Relaxation rate of a kinetically constrained three-state chain

In equilibrium the sites of an infinite chain independently hold 0, 1 or 2, with probabilities 1/3, 1/3 and 1/3. Site i is redrawn at rate 1 in the surroundings 0·0, 0·1, 0·2, 1·1, 2·0, 2·1, 2·2 (the dot is site i), and is frozen otherwise. Bound the generator's gap Δ.

All bounds are rounded outwards (lower ones down, upper ones up). The percentage width comes from the printed bounds, as does the percentage after “at least”, which is rounded down.

Minus the generator is H = Σhᵢ, where hᵢ = g(1 − average over site i), and the rate g depends on the context, which is written with a dot for that site. A site with 1 on its right is always mobile, so that string can spread to free any site, and only constants are invariant.

On 2 free sites (in parentheses) between fixed ones, the slowest blocks of H are
1(00,01,02,11,20,21,22)0 (and 1 more with this spectrum): [[2,−1,−1,0,0,0,0], [−1,4,−1,−1,0,−1,0], [−1,−1,2,0,0,0,0], [0,−1,0,2,0,−1,0], [0,0,0,0,2,−1,−1], [0,−1,0,−1,−1,4,−1], [0,0,0,0,−1,−1,2]]/3, characteristic polynomial x(x − 1)²(3x² − 6x + 1)(9x² − 18x + 7), eigenvalues 0, (3 − √6)/3, (3 − √2)/3, 1 (×2), (3 + √2)/3, …
1(00,01,02,10,11,12,20,21,22)1: [[2,−1,−1,0,0,0,0,0,0], [−1,4,−1,0,−1,0,0,−1,0], [−1,−1,2,0,0,0,0,0,0], [0,0,0,2,−1,−1,0,0,0], [0,−1,0,−1,4,−1,0,−1,0], [0,0,0,−1,−1,2,0,0,0], [0,0,0,0,0,0,2,−1,−1], [0,−1,0,0,−1,0,−1,4,−1], [0,0,0,0,0,0,−1,−1,2]]/3, characteristic polynomial x(x − 1)⁴(3x² − 6x + 1)², eigenvalues 0, (3 − √6)/3 (×2), 1 (×4), (3 + √6)/3 (×2)

A short certificate, checked exactly, is M = 0.15{h₁,h₂} + 0.45{h₂,h₃} + 0.4{h₃,h₄} + 0.5{h₁,h₃} + 0.5{h₂,h₄} + {h₁,h₄} + ΣᵢΣ_P aᵢ(P) Pᵢ ≥ 0, where h = ΣP, with one projector P for each context:
context | a₁, a₂, a₃, a₄ | 1 − Σa
0·0, 0·2 | 0.02, 0.18, 0.4, 0.18 | 0.22
0·1 | 0.06, 0.35, 0.35, 0.02 | 0.22
1·1 | 0.1, 0.45, 0.25, −0.02 | 0.22
2·0, 2·2 | 0.02, 0.18, 0.39, 0.19 | 0.22
2·1 | 0.05, 0.36, 0.35, 0.02 | 0.22
The anticommutators have total weight 1 at each distance up to 3, as in H², and farther terms commute and have products ≥ 0. So the translates of M add up to at most H² − 0.22H, and Δ ≥ 0.22.

Upper bounds. A test function Σₓe^(ikx)uₓ gives Δ ≤ f/S, its Dirichlet form over its variance, per site. Below, [w] is 1 where the string w occurs and 0 elsewhere. For u = [10] at k = π, f sums probability × rate × |change|² over one direction of each move that contributes: 0(1→0)0 1/27 × 1/3 × 1; 0(2→1)0 1/27 × 1/3 × 1; 1(1→0)1 1/27 × 1/3 × 1; 1(2→0)1 1/27 × 1/3 × 1; 2(1→0)0 1/27 × 1/3 × 1; 2(2→1)0 1/27 × 1/3 × 1. S is the Fourier sum of the covariances at all distances. The best few distinct bounds from each length of string, with k the best multiple of π/2 or π/3 for each u:
u | mean | covariance at distance 0, 1, … | k | S | f | Δ ≤
[0] | 1/3 | 2/9 | 0 | 2/9 | 14/81 | 7/9
[10] | 1/9 | 8/81, −1/81 | π | 10/81 | 2/27 | 3/5
[11] | 1/9 | 8/81, 2/81 | 0 | 4/27 | 4/27 | 1
[100] | 1/27 | 26/729, −1/729, −1/729 | π | 26/729 | 28/729 | 14/13
[110] | 1/27 | 26/729, −1/729, −1/729 | π | 26/729 | 22/729 | 11/13
Optimizing u on 1, 2, 3, 4, 5 sites (2, 6, 18, 54, 162 parameters, 0.09 s) gives Δ ≤ 7/9, 0.405, 0.288, 0.2796, 0.2793 at k = 0, π, π, π, π.

Lower bounds. Let εₘ be the least nonzero level of m consecutive terms with the worst fixed boundary. Terms more than 1 apart commute, so their products are ≥ 0, and ‖h‖ ≤ 1. Squaring the block and adding its translates, as Knabe did, then gives Δ ≥ (mεₘ − 1)/(m − 1), which no length below makes positive. More flexibly, a semidefinite program makes Σᵢⱼhᵢhⱼ/(m − |i − j|) − γΣhᵢ/m + Y⊗1 − 1⊗Y ≥ 0 on the block, where Y acts on the excited states of m − 1 terms, within each class of strings that they connect. Over all translates Y cancels and only distant products are missing, so H² ≥ γH and Δ ≥ γ.
m | largest matrix | εₘ ≥ | that boundary | unknowns in Y | γ | seconds
2 | 9 | 0.1835 | 1…0 | 21 | fails (≈ −0.51) | 0.02
3 | 27 | 0.0492 | 1…0 | 294 | 0.121 | 0.09
4 | 81 | 0.0587 | 1…0 | 3159 | 0.2764 | 6
5 | 243 | 0.0601 | 1…0 | – | not run | 0.2

What mattered at m = 3. Each version of that inequality is limited by a worst block state (uncertified), whose products at distance 0, 1, … add up to about the best γ, in units of its energy. With Y = 0 it has 36, 50, 14% of its energy on successive terms (averaged over degenerate states), whereas Y forces equal shares.
version | % of its energy in the leading contexts | products by distance | γ
Y = 0 | 1·1: 67, 0·1: 9, 2·1: 9, 0·0: 4, the rest: 11 | 1.000, −1.426, ≈0 | none
no products beyond distance 1 | 1·1: 95, 0·1: 2, 2·1: 2, the rest: 1 | 1.000, −1.424 | none
full | 1·1: 34, 0·1: 13, 2·1: 13, 0·0: 10, the rest: 30 | 1.000, −0.987, 0.108 | 0.121

So 0.2764 ≤ Δ ≤ 0.2793, a width of 1.0% of the upper bound. The level ε₅ ≤ 0.0602, with 27, 50, 21, 2, <1% of its energy on successive terms (averaged over its degenerate states), lies at least 78% below Δ: the ends put it inside the bulk gap.